Ranking 4 shapes of H₇⁶⁺

Shape I: Sites 1–7 are fixed in the xy plane at (0,0), (1,0), (1,1), (1,2), (2,2), (3,2) and (3,3), in units of 1.1.
Shape II: Sites 1–7 are fixed in the xy plane at (0,0), (0,1), (0,2), (1,0), (1,2), (2,0) and (2,2), in units of 1.1.
Shape III: Sites 1–7 are fixed in the xy plane at (0,0), (0,1), (0,2), (1,2), (1,3), (2,3) and (3,3), in units of 1.1.
Shape IV: Sites 1–7 are fixed in the xy plane at (0,0), (0,1), (1,0), (1,1), (1,2), (2,1) and (2,2), in units of 1.1.
Each site holds a proton. An electron in ℝ³ has H = −½Δ − Σ Zᵢ/rᵢ in atomic units, Zᵢ being the 7 charges and rᵢ its distances to them. How do I, II, III and IV rank by the ground energy E, and by E + U with the nuclear repulsion U?

Bounds are rounded outwards (lower ones down, upper ones up). Differences and the percentage come from the printed bounds.

First, each one's point group, its repulsion, and the upper bound from an atomic orbital exp(−Zᵢrᵢ) on the best site:
I (C₂v): U = 6/1.1 + 3/√2.42 + 2/2.2 + 4/√6.05 + 3/√9.68 + 2/√15.73 + 1/√21.78 is in [11.6011, 11.6012]. Site 3 feels the potential 2/1.1 + 2/1.56 + 1/2.46 + 1/3.11 ≈ 3.83, and gives E ≤ −3.74.
II (C₂v): U = 6/1.1 + 2/√2.42 + 5/2.2 + 6/√6.05 + 2/√9.68 is in [12.0950, 12.0951]. Site 2 feels the potential 2/1.1 + 2/1.56 + 2/2.46 ≈ 3.91, and gives E ≤ −3.82.
III (C₂v): U = 6/1.1 + 3/√2.42 + 2/2.2 + 4/√6.05 + 1/√9.68 + 2/√12.1 + 2/√15.73 + 1/√21.78 is in [11.5332, 11.5333]. Site 4 feels the potential 2/1.1 + 2/1.56 + 2/2.46 ≈ 3.91, and gives E ≤ −3.82.
IV (D₂h): U = 8/1.1 + 6/√2.42 + 2/2.2 + 4/√6.05 + 1/√9.68 is in [13.9864, 13.9865]. Site 4 feels the potential 4/1.1 + 2/1.56 ≈ 4.92, and gives E ≤ −4.42.

By Lieb's monotonicity theorem, E can't fall if none of the 21 distances shrinks.
E(IV) ≤ E(I): sending IV's sites 1–7 to I's 2, 1, 3, 4, 7, 5, 6 stretches R₁₄ from 1.56 to 2.2, R₁₅ from 2.46 to 3.97, R₂₄ from 1.1 to 2.46, R₂₅ from 1.56 to 4.67, R₂₆ from 2.2 to 3.11, R₂₇ from 2.46 to 3.97 and 3 more.
E(IV) ≤ E(III): sending IV's sites 1–7 to III's 2, 1, 3, 4, 7, 5, 6 stretches R₁₅ from 2.46 to 3.97, R₂₃ from 1.56 to 2.2, R₂₄ from 1.1 to 2.46, R₂₅ from 1.56 to 4.67, R₂₆ from 2.2 to 3.48, R₂₇ from 2.46 to 3.97 and 3 more.

Write E = −k²/2. Relative to −½Δ + k²/2, each k/rᵢ has the eigenvalue 1/n on the nth shell of Sturmians (hydrogen orbitals with exponent k) about its site. Raising these to 1/(N+1) past shell N can only strengthen the attraction, and dropping them only weaken it, so finite matrices enclose E (Birman–Schwinger). The table has these enclosures, and how many of the 6 pairs they order.
N | I | II | III | IV | by E | by E+U | time
2 | [−5.36, −2.80] | [−5.37, −2.94] | [−5.40, −2.86] | [−5.73, −3.55] | 0 | 0 | 0.1 s
4 | [−4.44, −3.90] | [−4.55, −4.21] | [−4.50, −3.92] | [−5.18, −4.95] | 3 | 3 | 0.1 s
6 | [−4.346, −4.246] | [−4.499, −4.446] | [−4.41, −4.28] | [−5.150, −5.116] | 5 | 6 | 0.2 s
8 | [−4.332, −4.302] | [−4.491, −4.472] | [−4.386, −4.355] | [−5.144, −5.131] | 6 | 6 | 0.5 s
12 | [−4.3254, −4.3181] | [−4.4860, −4.4806] | [−4.3798, −4.3723] | [−5.1406, −5.1363] | 6 | 6 | 4.4 s

With the best bounds above, the differences in E are II − IV in [0.6503, 0.6600], III − II in [0.100, 0.114] and I − III in [0.046, 0.062]. So IV < II < III < I. The widest enclosure is 0.92% of the least difference between IV and I, 0.8109. Despite a smaller U, III binds the electron better than I. The differences in E + U are I − III in [0.114, 0.130], II − I in [0.325, 0.339] and IV − II in [1.2313, 1.2412]. So III < I < II < IV.